Using the spin of an open shell in a 2-RDM bound: 9 electrons in 6 orbitals of the aminoxyl radical with its N–O bond stretched to 1.45 Å

The aminoxyl radical (H₂NO, SMILES N[O]), with its N–O bond stretched from 1.28 to 1.45 Å. Its heavy atoms lie in the xy plane. We keep 9 electrons in 6 localized ROHF/6-31G* orbitals of the doublet, and freeze the other 8. Filled in the mean field: 1 = s(O), 2 = pz(O), 3 = σ(N–O), 4 = π(N–O). Half filled: 5 = π*(N–O). Empty: 6 = σ*(N–O).

H = Σ h_pq E_pq + ½ Σ (pq|rs)(E_pq E_rs − δ_qr E_ps), where E_pq = a_p†a_q + b_p†b_q, and a and b annihilate up and down electrons. Our bounds are for this finite model, defined by these rounded integrals, with h_pq = h_qp, (pq|rs) = (qp|rs) = (rs|pq) and all others zero. Repulsion integrals under 12 were replaced by their mean field. All energies are in millihartree.
h11 = −5665, h22 = −5218, h33 = −5388, h44 = −3871, h55 = −5050, h66 = −4582, h13 = −406, h14 = 31, h15 = 1, h16 = 169, h34 = 103, h35 = 93, h36 = 638, h45 = 579, h46 = −189, h56 = −11
(11|11) = 846, (11|22) = 753, (11|33) = 544, (11|44) = 344, (11|55) = 722, (11|66) = 562, (22|22) = 788, (22|33) = 588, (22|44) = 367, (22|55) = 681, (22|66) = 580, (33|33) = 753, (33|44) = 523, (33|55) = 580, (33|66) = 700, (44|44) = 598, (44|55) = 409, (44|66) = 533, (55|55) = 728, (55|66) = 582, (66|66) = 706
(12|12) = 141, (13|13) = 40, (14|14) = 14, (15|15) = 132, (16|16) = 62, (23|23) = 36, (25|25) = 36, (26|26) = 28, (34|34) = 42, (35|35) = 27, (36|36) = 203, (45|45) = 84, (46|46) = 32, (56|56) = 30
(11|13) = −19, (11|16) = 56, (11|34) = −26, (11|35) = −15, (11|36) = −188, (11|45) = −141, (11|46) = 34, (22|13) = 33, (22|16) = −13, (22|34) = −27, (22|35) = −14, (22|36) = −177, (22|45) = −123, (22|46) = 34, (33|13) = 58, (33|16) = −75, (33|36) = −25, (33|45) = −31, (33|46) = 25, (44|13) = 16, (44|16) = −49, (44|34) = 21, (44|36) = 100, (44|45) = 80, (55|13) = 28, (55|16) = −14, (55|34) = −20, (55|35) = −14, (55|36) = −150, (55|45) = −121, (55|46) = 29, (66|13) = 35, (66|16) = −56, (66|34) = −13, (66|36) = −13, (66|45) = −18, (66|46) = 14
(12|23) = 36, (12|26) = −25, (13|16) = −45, (13|36) = −24, (14|15) = −40, (15|34) = −23, (15|35) = 26, (15|56) = −25, (23|26) = −28, (24|25) = −12, (34|36) = 25, (34|45) = 20, (34|46) = 18, (34|56) = 21, (35|56) = −24, (36|45) = 99, (36|46) = −23, (45|46) = −16

How cheaply can we narrow the window on the energy E of the lowest doublet, and how much comes from its spin alone? The variational 2-RDM (two-electron reduced density matrix) lower bound, or bootstrap, is a semidefinite program. Its unknowns are the one- and two-body moments (expectation values), and it minimizes ⟨H⟩ under conditions that the true state meets. The moments that it finds, the minimizer, need not be those of any state. They can be taken real, and averaged over spin rotations and the changes of orbitals' signs that leave H unchanged. For an open shell, averaging over rotations makes the program smaller but the bound weaker. We start with the sum rules ⟨N⟩ = 9, ⟨E_pq N⟩ = 9⟨E_pq⟩ and ⟨S²⟩ = ¾, and with ⟨O†O⟩ ≥ 0 for every O that removes two electrons (the P condition), adds two (Q) or moves one (G). Our plan from the start is to take the state with Sz = S in place of the average over rotations. In the first step we compare that with some cheap conditions, and then we set a target for the gap. At each later step we try further conditions, going on to larger ones, up to a limit, if none gains much. We shortlist them by their results, and from that list keep the cheapest that meets the target, or else the cheapest that gains at least two thirds as much as the best.

For orbital 1, say, α1 = a1†a1, β1 = b1†b1, α1′ = 1 − α1, n1 = E11, m1 = 2 − n1, q1 = n1 − 1, S1 is its spin, and s1 projects on single occupation. A configuration lists the number of electrons in each orbital. The upper bound comes from a trial state, here the lowest doublet eigenvector, at −25963.087. Its main configurations, with their weights rounded down, are 222210 94.1%, 222120 1.9%, 221121 1.8%, 220212 1.2%, 221211 0.17%, 122121 0.16%. Numbers are computed in floating point unless they are called proved. Proved bounds are rounded outwards. Unproved energies and gains can be off by 1 in their last digit, as we round them so that they add up. Working uses the printed numbers, an expectation value given without working uses the unrounded moments, and a 0 may be a small number rounded.

Step 1. P, Q and G give −25966.594, which leaves a gap of 3.507. We show a few of the moments, rounded, in units of 10⁻⁵. We mostly pick ones that differ a lot from the trial state's, or that a test below depends on.
moment | meaning | trial state | minimizer
m3n6 | holes in σ(N–O) times electrons in σ*(N–O) | 7383 | 8344
S2·S3 | spin correlation of pz(O) and σ(N–O) | 0 | 6
S2·S4 | spin correlation of pz(O) and π(N–O) | 0 | 33
S3·S5 | spin correlation of σ(N–O) and π*(N–O) | 13 | 342
S5·S6 | spin correlation of π*(N–O) and σ*(N–O) | −127 | −413
E63 | an electron from σ(N–O) to σ*(N–O) | 6004 | 5874
E53E65 | electrons from σ(N–O) to π*(N–O) and from π*(N–O) to σ*(N–O) | −195 | 3846
Against the trial state, the minimizer changes the terms of H that move no electrons by +6.13. Among the others, it saves most on moving an electron from σ(N–O) to σ*(N–O) (−2.81), then a pair from σ(N–O) to σ*(N–O) (−2.55), then two electrons from σ(N–O) and π(N–O) to π*(N–O) and σ*(N–O) (−2.06).

In this step we search separately for inequalities that involve the total spin, and reserve up to two numbered tests for them, even if other kinds of test promise more. To find the other numbered tests, we scan thousands of simple inequalities and equations at the minimizer, and pick a few that it breaks, favouring short ones with a large estimated gain. For contrast, we sometimes add one that it meets.

(1) While pz(O) holds one electron, the other orbitals have spin 0 or 1, to make ½ in all. Then S2·S = ½(S² + S2² − (S − S2)²) is ¾ or −¼. So S2·S ≤ ¾ s2.
⟨S2·S⟩ = ⟨¾ s2 + S1·S2 + S2·S3 + S2·S4 + S2·S5 + S2·S6⟩ = ¾(13) + 0 + 6 + 33 + 3 + (−1) ≈ 51
⟨¾ s2 − S2·S⟩ = ¾(13) − 51 ≈ −41, which is impossible. The trial state gives 0.

(2) Let T = S2 + S5, the spin of pz(O) and π*(N–O), and R = S − T. They must couple to spin ½, so T·S = ½(S² + T² − R²) is 0 if T² = 0, and otherwise has these ranges: T² = ¾, −¼ to ¾; T² = 2, −½ to 1. So T² − T·S ≥ 0.
⟨T·R⟩ = ⟨S1·S2 + S2·S3 + S2·S4 + S2·S6 + S1·S5 + S3·S5 + S4·S5 + S5·S6⟩ = 0 + 6 + 33 + (−1) + 9 + 342 + (−14) + (−413) = −38
With T·S = T² + T·R, ⟨T² − T·S⟩ = ⟨−T·R⟩ = 38, so it holds. The trial state gives 148.

Erdahl's T2 condition is ⟨O†O + OO†⟩ ≥ 0 for any sum O of products of a creator followed by two annihilators. The three-body terms cancel.
(3) This tests the amplitude for moving an electron from σ(N–O) to σ*(N–O) with the T2 operators u = a5†a3a6, v = b5†a3b3 and w = b5†a6b6, writing (u,v) for ⟨u†v + vu†⟩.
(u,u) = ⟨α3α5′α6 + α3′α5α6′⟩ = ⟨α6 + α3′α5 − α3′α6 − α5α6⟩ = 3110 + 1652 − 2589 − 2042 = 131
(v,v) = ⟨α3β3β5′ + α3′β3′β5⟩ = ⟨1 − α3′ − β3′ − β5 + α3′β3′ + α3′β5 + β3′β5⟩ = 100000 − 2590 − 2590 − 52177 + 1369 + 1879 + 1652 = 47543
(w,w) = ⟨β5′α6β6 + β5α6′β6′⟩ = ⟨β5 − β5α6 − β5β6 + α6β6⟩ = 52177 − 2317 − 2042 + 2038 = 49856
(u,v) = ⟨a6†b5†b3a5⟩ = 2760
(u,w) = ⟨−a5†b6†b5a3⟩ = −2760
(v,w) = ⟨a6†b6†b3a3⟩ = −11395
For O = 20u − v + w, (O,O) = 400(131) + 47543 + 49856 − 40(2760) + 40(−2760) − 2(−11395) = −48211, which is impossible. The trial state gives 96144. Mixing in 48211/144355 ≈ 33% of the trial state would repair it, so alone it can close at most that much of the gap.

T1 is like T2, but for products of three annihilators. Braces limit O to some orbitals. Three sets in braces give the orbitals for each of O's three factors. We can ask that a few orbitals have a positive reduced density matrix, with only the electron numbers and spins that the other orbitals can complete. Its higher moments are new unknowns, shared with any other condition on those orbitals.
A condition's cost is its number of Lagrange multipliers: one for an equation or inequality, and r(r + 1)/2 for each spin block with r rows, which makes 2034 for P, Q and G. Its least eigenvalue is that of its matrix at the current minimizer, in the moments' units, with a row for each distinct product of operators. Its gain is the rise in the bound when we add it and solve again. A density matrix has a row for each allowed state. Higher moments are chosen to make the least eigenvalue as large as possible, even where kept conditions share them.
Instead of averaging over rotations, we can take the member |ψ⟩ of the multiplet with Sz = S. Its up and down moments are then separate unknowns, the sum rules say that N↑ − 5, N↓ − 4 and S₊ = Σ a_p†b_p annihilate it, and each block has one change in Sz instead of one spin.
To search for good orbitals for a type of condition, we estimate the gains of many choices, solve with up to three of the most promising, and list the best. Other candidates may just take the orbitals of a numbered test. In all we solve with 13 conditions, and list 10.
condition | cost | least eigenvalue | gain
(1) alone | 1 | – | 0.030
(3) alone | 1 | – | 0.093
(2) alone | 1 | – | 0.000
(1) for every choice of orbitals | 6 | – | 0.030
density matrices of {3,4,5}, {3,4,6}, {3,5,6} and {4,5,6} | 280 | −104 | 1.465
density matrix of {3,4,5,6} | 297 | −70 | 1.966
T2 on {3,5,6} | 423 | −502 | 0.427
T1 on {1,3,4,5,6} | 875 | −340 | 0.342
T2 on {1,3,6}†{5,6}{1,3,4,5} | 1266 | −467 | 0.899
P, Q and G for Sz = S | 5772 | – | 2.054
Taking Sz = S gains most in this table, but we put a low cap on the others' cost. Adding all of T1 instead would gain 0.535 at a cost of 2695. As planned, we take Sz = S from now on, and the gap falls to 1.453. We set a target of 0.3.

Step 2.
moment | meaning | trial state | minimizer
s5 | π*(N–O) singly occupied | 95970 | 95483
m3n6 | holes in σ(N–O) times electrons in σ*(N–O) | 7383 | 7899
α4 − β4 | spin density of π(N–O) | 3983 | 4394
α5 − β5 | spin density of π*(N–O) | 95773 | 95256
E63E54 | electrons from σ(N–O) to σ*(N–O) and from π(N–O) to π*(N–O) | −18736 | −19978

The negative eigenvalues of the whole T1 matrix, over spin orbitals, add up to −561 in those units, with most weight on products of the orbitals 466 (25%), 346 (21%), 366 (14%) and 356 (14%). Those of T2 add up to −6820, led by 6†36 (5%), 6†35 (5%), 5†36 (4%) and 3†36 (4%).

(4) X = β3′ + α5 − β6 takes integer values, so X(X − 1) ≥ 0.
⟨½X(X − 1)⟩ = ⟨β6 + β3′α5 − β3′β6 − α5β6⟩ = 2839 + 2470 − 2524 − 2831 = −46, which is impossible. The trial state gives 10.5. So alone it can close at most 46/56.5 ≈ 81% of the gap.

(5) In a doublet, the spins of σ(N–O) and σ*(N–O) are correlated equally along every axis, since 3 S3z S6z − S3·S6 has spin 2, which can't couple ½ to ½.
⟨3 S3z S6z − S3·S6⟩ = ⟨−½ α3′α6 + ½ β3′α6 + ½ α3′β6 + a3†b6†b3a6 − ½ β3′β6⟩ = −½(2483) + ½(1497) + ½(1394) + 1028 − ½(2524) = −30, which is impossible.

Spin-resolved P, Q and G count only the part of O|ψ⟩ whose spin equals its Sz = M ≥ 0. With O′ = [S₊, O] and O″ = [S₊, O′], its squared norm is ⟨O†O⟩ − ⟨O′†O′⟩/(2M + 2) + ⟨O″†O″⟩/(2(2M + 2)(2M + 3)). The quadrupole sum rules say that all two-body operators of spin 2 have zero expectation in a doublet. A triangle inequality says that the probabilities of an occupation pattern on three spin orbitals and of its opposite have a nonnegative sum. The Brillouin conditions are ⟨[H, E_pq]⟩ = 0, which holds in any eigenstate.
We solve with 16 conditions, and list 12.
condition | cost | least eigenvalue | gain
(4) alone | 1 | – | 0.068
Brillouin conditions | 15 | – | 0.000
T1 on {3,4,6} | 92 | −40 | 0.008
density matrix of {3,5,6} | 100 | – | 0.217
T2 on {5}†{6}{1,3,5} | 102 | −61 | 0.106
T2 on {2,4} | 116 | −11 | 0.001
quadrupole sum rules | 120 | – | 0.246
density matrices of {1,3,5}, {1,4,5}, {3,4,6} and {3,5,6} | 400 | – | 0.366
spin-resolved P | 786 | 22 | 0.000
spin-resolved Q | 786 | 0 | 0.000
all triangle inequalities | 880 | −46 | 0.071
spin-resolved G | 3294 | −57 | 0.177
Nothing comes from the Brillouin conditions, since P, Q and G are the same in any orbitals, so that no rotation of the minimizer can lower its energy. We keep the quadrupole sum rules, and the gap falls to 1.207.

Step 3. The unit is now 10⁻⁴.
moment | meaning | trial state | minimizer
q5 | excess electrons in π*(N–O) | 401 | 447
s5 | π*(N–O) singly occupied | 9597 | 9550
α4 − β4 | spin density of π(N–O) | 398 | 440
α5 − β5 | spin density of π*(N–O) | 9577 | 9530
E63E54 | electrons from σ(N–O) to σ*(N–O) and from π(N–O) to π*(N–O) | −1874 | −1992

The negative eigenvalues of T1 add up to −40, led by 466 (27%), 346 (23%), 356 (19%) and 335 (12%). Those of T2 add up to −381, led by 3†46 (7%), 6†35 (7%), 6†36 (5%) and 3†36 (5%).

We solve with 13 conditions, and list 9.
condition | cost | least eigenvalue | gain
T1 on {3,4,6} | 92 | −1.6 | 0.001
density matrix of {3,5,6} | 100 | – | 0.191
T2 on {2,5} | 116 | −0.11 | 0.000
T2 on {3}†{3,6}{4,5} | 176 | −4.3 | 0.061
density matrices of {1,3,6}, {2,3,6}, {3,4,6} and {3,5,6} | 400 | – | 0.323
spin-resolved P | 786 | 2.1 | 0.000
spin-resolved Q | 786 | 0 | 0.000
all triangle inequalities | 880 | −0.11 | 0.000
spin-resolved G | 3294 | −0.46 | 0.025
The last addition has cut the gain of all triangle inequalities from 0.071 to 0.000. We keep the density matrices of {1,3,6}, {2,3,6}, {3,4,6} and {3,5,6}, and the gap falls to 0.884.

Step 4.
moment | meaning | trial state | minimizer
n6 | electrons in σ*(N–O) | 554 | 586
s5 | π*(N–O) singly occupied | 9597 | 9567
α4 − β4 | spin density of π(N–O) | 398 | 423
α5 − β5 | spin density of π*(N–O) | 9577 | 9545
E63E54 | electrons from σ(N–O) to σ*(N–O) and from π(N–O) to π*(N–O) | −1874 | −1951
Against the trial state, the minimizer changes the terms of H that move no electrons by +3.30. Among the others, it saves most on moving two electrons from σ(N–O) and π(N–O) to π*(N–O) and σ*(N–O) (−1.54), then a pair from σ(N–O) to σ*(N–O) (−1.16), then an electron from s(O) to σ(N–O) (−0.88).

The negative eigenvalues of T1 add up to −28, led by 346 (36%), 466 (23%), 356 (20%) and 335 (5%). Those of T2 add up to −264, led by 6†36 (5%), 6†46 (5%), 6†56 (5%) and 3†36 (5%).

T2′ extends T2 by letting each of its two squares add its own single annihilators, on any of the same orbitals, to O.
We solve with 20 conditions, and list 12. From a long list like this one we also drop some at random, but never the best of all.
condition | cost | least eigenvalue | gain
Brillouin conditions | 15 | – | 0.035
density matrix of {3,5,6} | 100 | – | 0.000
density matrix of {2,3,5} | 100 | – | 0.021
T2 on {2,5} | 116 | −0.29 | 0.001
density matrices of {1,2,5}, {2,3,5}, {2,4,5} and {2,5,6} | 400 | – | 0.041
T1 on {1,3,4,6} | 620 | −4.7 | 0.023
spin-resolved Q | 786 | 0 | 0.000
spin-resolved P | 786 | 3.3 | 0.000
T2 on {2,4,5} | 1422 | −0.39 | 0.003
T2 on {1,3,6}†{3,6}{4,5} | 1488 | −6.6 | 0.311
T2′ on {2,4,5} | 1896 | −0.39 | 0.003
spin-resolved G | 3294 | −0.47 | 0.026
We keep T2 on {1,3,6}†{3,6}{4,5}, and the gap falls to 0.573.

Step 5.
moment | meaning | trial state | minimizer
n6 | electrons in σ*(N–O) | 554 | 577
s5 | π*(N–O) singly occupied | 9597 | 9577
α4 − β4 | spin density of π(N–O) | 398 | 410
α5 − β5 | spin density of π*(N–O) | 9577 | 9555
E31 | an electron from s(O) to σ(N–O) | 106 | 118

The negative eigenvalues of T1 add up to −22, led by 346 (32%), 466 (32%), 356 (13%) and 335 (6%). Those of T2 add up to −195, led by 3†46 (7%), 6†36 (5%), 6†46 (5%) and 3†36 (5%).

We solve with 12 conditions, and list 8.
condition | cost | least eigenvalue | gain
density matrix of {2,5,6} | 100 | – | 0.040
T2 on {1,3,4,6}†{6}{4,5} | 672 | −3.0 | 0.040
spin-resolved Q | 786 | 0 | 0.000
spin-resolved P | 786 | 2.9 | 0.000
T2 on {1,2,5} | 1422 | −0.10 | 0.000
T1 on {1,3,4,5,6} | 2660 | −11 | 0.351
spin-resolved G | 3294 | −0.60 | 0.025
T2′ on {1,3,4,6}†{3,6}{3,4,5} | 5970 | −6.1 | 0.370
We keep T1 on {1,3,4,5,6}, and the gap falls to 0.222.

That meets the target. All three spin-resolved conditions and the quadrupole sum rules, in place of our additions, would leave 1.182. Leaving out each addition in turn would lose 0.178, 0.026, 0.134 and 0.351. So the density matrices of {1,3,6}, {2,3,6}, {3,4,6} and {3,5,6}, the costliest that the target can spare, could now be dropped, which would save 400 and leave a gap of 0.248. For comparison, P, Q and G for Sz = S would leave 0.400 with all of T1 at a cost of 8610, or 0.000 with all of T2′ at a cost of 109632.

For the conditions that we kept, the Lagrange multipliers write H as a constant plus terms with nonnegative expectation values (a sum-of-squares certificate, too long to print). Rounding them and the trial state, checking in exact arithmetic and rounding the result outwards proves −25963.309 ≤ E ≤ −25963.087.
Evaluating the certificate in the trial state shows where the remaining gap is, rounded so as to add up: 0.016 in Q, 0.017 in G, 0.039 in the density matrices of {1,3,6}, {2,3,6}, {3,4,6} and {3,5,6}, 0.045 in T2 on {1,3,6}†{3,6}{4,5} and 0.105 in T1 on {1,3,4,5,6}. The other conditions have under 0.001 each.